A donor in a parabolic wire and a transverse magnetic field

The confinement has ω_x = 1 and ω_z = 1, and B = 0.25 lies along z. In effective atomic units and without spin, H = ½(p + A)² + ½x² + ½z² − 1/r, with A = (0, 0.25x, 0). Enclose E, the lowest level with odd parity under (x, y) → (−x, −y) and even parity under z → −z, in the 3D continuum.

Bounds, including intermediate ones, are rounded outwards (lower ones down, upper ones up). Gaps and percentages come from the printed numbers.

Expanded, H = H₀ − 1/r with H₀ = ½p² + 0.53125x² + ½z² + 0.25x p_y. Its normal modes have Ω⁴ − 1.0625Ω² = 0, or Ω = 0 and 1.0308; Ω = 1 along z. So its spectrum in the sector starts at E₀ ≈ 1.015.

By the diamagnetic inequality, 0.36(p + A)² − 1/r ≥ −0.5/0.72. The rest of H is at least 0.5314, so E ≥ −0.1631. Giving 0.215p² to the attraction puts its level n = 2 at −0.125/0.43. Then H₀ − 0.215p² has Ω⁴ − 0.605625Ω² = 0, or Ω = 0 and 0.7782; Ω = 0.7550 along z, so it's at least 0.7666. Together, E ≥ 0.4759. From above, the trial function r e^(−λr) with nℓ, m = 2p, −1 has ⟨H⟩ = 0.5λ² − 0.5λ − 0.125 + (75/32)/λ², and λ = 1.6 gives E ≤ 1.2706.

To prove E ≥ ε, show that H − ε has no negative eigenvalue. For a share t of the kinetic energy, write H − ε = [t(p² + λ²)/2 − 1/r] + W. The bracket is diagonal in the Sturmians, which are Coulomb functions with the common exponent λ and ⟨1/r⟩ = 1. Its entries are tλn − 1, with n = radial nodes + ℓ + 1, so only the first few are negative. If W ≥ 0, then W ≥ WP(PWP)⁻¹PW for any projector P (Aronszajn), and with P on a few Sturmians that leaves a finite matrix.

Now P takes all Sturmians with n ≤ N. The upper bound is Rayleigh–Ritz's in the same shells, with its own λ, and both are checked in interval arithmetic.
N | functions | λ | t | lower | upper | gap/binding | seconds, given λ
2 | 2 | 1.7 | 0.23 | 0.55 | 1.05 | 1.6 | 0.02
3 | 4 | 1.3 | 0.3 | 0.58 | 0.96 | 1.2 | 0.01
4 | 10 | 2 | 0.155 | 0.620 | 0.81 | 0.61 | 0.03
6 | 28 | 2 | 0.137 | 0.666 | 0.734 | 0.22 | 0.03
8 | 60 | 2.5 | 0.09 | 0.682 | 0.7152 | 0.11 | 0.02
11 | 140 | 2 | 0.125 | 0.6989 | 0.7091 | 0.033 | 0.2
15 | 336 | 2.5 | 0.085 | 0.7043 | 0.7063 | 0.0065 | 0.5
17 | 480 | 2.5 | 0.085 | 0.70517 | 0.70596 | 0.0026 | 1
With E₀ ≈ 1.015388, the binding energy obeys 0.30942 ≤ E₀ − E ≤ 0.31022, and relative gaps use its lower end. The earlier lower bounds fall short of the best upper one by 281% (diamagnetic inequality) and 74% (shared kinetic energy).

Keeping only the lowest angular momenta, at N = 11 and the same λ, with t searched afresh:
max ℓ | its weight in ψ at N = 17 (uncertified) | lower | upper
1 | 0.7558 | 0.58 | 0.94
3 | 0.1844 | 0.648 | 0.773
5 | 0.0446 | 0.678 | 0.730
7 | 0.0113 | 0.692 | 0.7145

The best Ritz function's moments (uncertified), with the first trial's in brackets, are ⟨1/r⟩ ≈ 0.501 (0.800), ⟨x²⟩ ≈ 0.479 (1.17), ⟨y²⟩ ≈ 6.42 (1.17), ⟨z²⟩ ≈ 0.471 (0.586) and ⟨L_z⟩ ≈ −0.0641 (−1.00).

Other levels, bounded the same way:
sector | level | lower | upper | level − E ≥ | ≤
even m, even in z | 1 | −0.01554 | −0.01553 | −0.72150 | −0.72070
even m, odd in z | 1 | 1.41050 | 1.41056 | 0.70454 | 0.70539
odd m, odd in z | 1 | 1.7560 | 1.7644 | 1.0500 | 1.0593

Varying a factor on the confining frequencies:
factor | E₀ | binding at least | at most
0.3 | 0.3453 | 0.29210 | 0.29213
0.7 | 0.7217 | 0.29856 | 0.29903
1 | 1.015 | 0.30942 | 0.31022
1.4 | 1.411 | 0.3215 | 0.3278